The one-dimensional soft-Coulomb model of H₄

Four electrons on a continuous line repel by w(r) = 1/√(r² + 1), in atomic units. Fixed nuclei of charges 1, 1, 1 and 1 at x = −4.5, −2, 0.5 and 4.5 attract each with v(x) = −1/√((x + 4.5)² + 1) − 1/√((x + 2)² + 1) − 1/√((x − 0.5)² + 1) − 1/√((x − 4.5)² + 1). E is the lowest triplet, and E′ the second triplet. Nuclear repulsion is not included.

Bounds, including those on v, orbital energies and Onsager's cost, are rounded outwards (lower ones down, upper ones up). Gaps and the percentage recovered come from the printed numbers.

Cutting the line at ±17 with Neumann conditions can only lower E, and v ≥ −0.250 outside. With one, two, three or four electrons out there, their repulsion dropped and the rest bounded as below, the energy is at least −3.730 − 0.250 = −3.980, −2.889 − 2 × 0.250 = −3.389, −1.688 − 3 × 0.250 = −2.438 or −4 × 0.250 = −1.000. So a lower bound for |x| < 17 holds on the whole line, up to −3.980.

At the nuclei, v(−4.5) = −1 − 1/√7.25 − 1/√26 − 1/√82 = −1.678, v(−2) = −1/√7.25 − 1 − 1/√7.25 − 1/√43.25 = −1.895, v(0.5) = −1/√26 − 1/√7.25 − 1 − 1/√17 = −1.810 and v(4.5) = −1/√82 − 1/√43.25 − 1/√17 − 1 = −1.505. Inside the cuts, orbitals 1 to 5 have energies of at least −1.688, −1.454, −1.247, −1.127, −0.843. Dropping w gives E ≥ −2 × 1.688 − 1.454 − 1.247 = −6.077.

Onsager: w is positive definite, so the four electrons with countercharges 0.8, 0.9, 0.9 and 0.8 at −4.5, −2, 0.5 and 4.5 have energy ≥ 0, self-terms included. In place of their repulsion, v becomes −0.2/√((x + 4.5)² + 1) − 0.1/√((x + 2)² + 1) − 0.1/√((x − 0.5)² + 1) − 0.2/√((x − 4.5)² + 1), at a cost of ½(4 + 0.8² + 0.9² + 0.9² + 0.8²)w(0) + 1.53w(2.5) + 0.72w(4) + 0.72w(5) + 0.72w(6.5) + 0.64w(9) ≤ 4.515. The new levels inside the cuts give E ≥ −2 × 0.209 − 0.159 − 0.086 − 4.515 = −5.178, recovering 48% of w's effect (about 1.87).

A preliminary trial state gives E ≤ −4.19. Bazley's inequality w ≥ P[P(w + c)⁻¹P]⁻¹P − c holds for any projection P and shift c > 0. If P keeps the orbital products with energy under the cutoff −4.19 + 6c, all others stay at or above −4.19, and a finite matrix gives the bound. Projected singly, the pairs in the orbitals (1,1,2,3), even or odd under exchange, would trade means for harmonic means:
pair | number | ⟨w⟩ | 1/⟨1/(w + 0.05)⟩ − 0.05
(1,1) even | 1 | 0.606 | 0.502
(1,2) odd | 1.5 | 0.471 − 0.135 ≈ 0.336 | 0.293
(1,2) even | 0.5 | 0.471 + 0.135 ≈ 0.606 | 0.499
(1,3) odd | 1.5 | 0.314 − 0.041 ≈ 0.273 | 0.230
(1,3) even | 0.5 | 0.314 + 0.041 ≈ 0.355 | 0.245
(2,3) odd | 1 | 0.336 − 0.086 ≈ 0.250 | 0.195
First order is about −6.077 + 0.606 + 1.5 × 0.336 + 0.5 × 0.606 + 1.5 × 0.273 + 0.5 × 0.355 + 0.250 ≈ −3.827. The cutoff −3.89 keeps 470 triplets and gives −4.209. The best trial state's main configurations in the first eight orbitals have these uncertified weights.
orbitals | energy | in that matrix's lowest state | in the best trial state
(1,1,2,3) | −2 × 1.688 − 1.454 − 1.247 = −6.077 | 0.4516 | 0.4451
(1,1,2,4) | −2 × 1.688 − 1.454 − 1.127 = −5.957 | 0.1921 | 0.1898
(1,2,3,4) | −1.688 − 1.454 − 1.247 − 1.127 = −5.516 | 0.0876 | 0.0898
(1,1,3,4) | −2 × 1.688 − 1.247 − 1.127 = −5.750 | 0.0816 | 0.0817
(1,1,2,5) | −2 × 1.688 − 1.454 − 0.843 = −5.673 | 0.0580 | 0.0580
(1,1,4,5) | −2 × 1.688 − 1.127 − 0.843 = −5.346 | 0.0242 | 0.0249
(1,1,3,5) | −2 × 1.688 − 1.247 − 0.843 = −5.466 | 0.0140 | 0.0145
all others | – | 0.0909 | 0.0962

Rayleigh–Ritz with walls at ±17 gives upper bounds, and gaps are relative to w's effect, 1.87.
c | cutoff | Neumann states | lower | upper | gap | time
0.05 | −3.89 | 470 | −4.2088 | −4.2015 | 0.39% | 0.24 s
0.15 | −3.29 | 1259 | −4.2060 | −4.2029 | 0.17% | 0.96 s
So −4.2060 ≤ E ≤ −4.2029. The trial state has ⟨Σw⟩ ≈ 1.64 and largest natural occupations 1.889, 1.004, 0.993, 0.102, with 1.03, 0.98, 0.99 and 1.00 electrons nearest to x = −4.5, −2, 0.5 and 4.5.

The same method encloses the other state.
state | bound without w (inside the cuts) | main orbitals and weight | lower | upper | minus E
second triplet | −5.957 | (1,2,2,3), 35% | −4.0914 | −4.0874 | [0.1115, 0.1186]

Moving the four nuclei gives:
spacings | nuclear repulsion | that plus E | E′ − E
1.5, 1.5, 3 | 2w(1.5) + 2w(3) + w(4.5) + w(6) = 2.1232 | [−2.7371, −2.7283] | [0.1405, 0.2343]
2, 2, 3.5 | 1.7227 | [−2.7779, −2.7714] | [0.1611, 0.1806]
2.5, 2.5, 4 | 1.44392 | [−2.7621, −2.7589] | [0.1115, 0.1186]
3, 3, 4.5 | 1.2408 | [−2.7343, −2.7297] | [0.0657, 0.0770]
4, 4, 5.5 | 0.9665 | [−2.6909, −2.6893] | [0.0185, 0.0229]
So along this path the total has a local minimum between (1.5, 1.5, 3) and (2.5, 2.5, 4).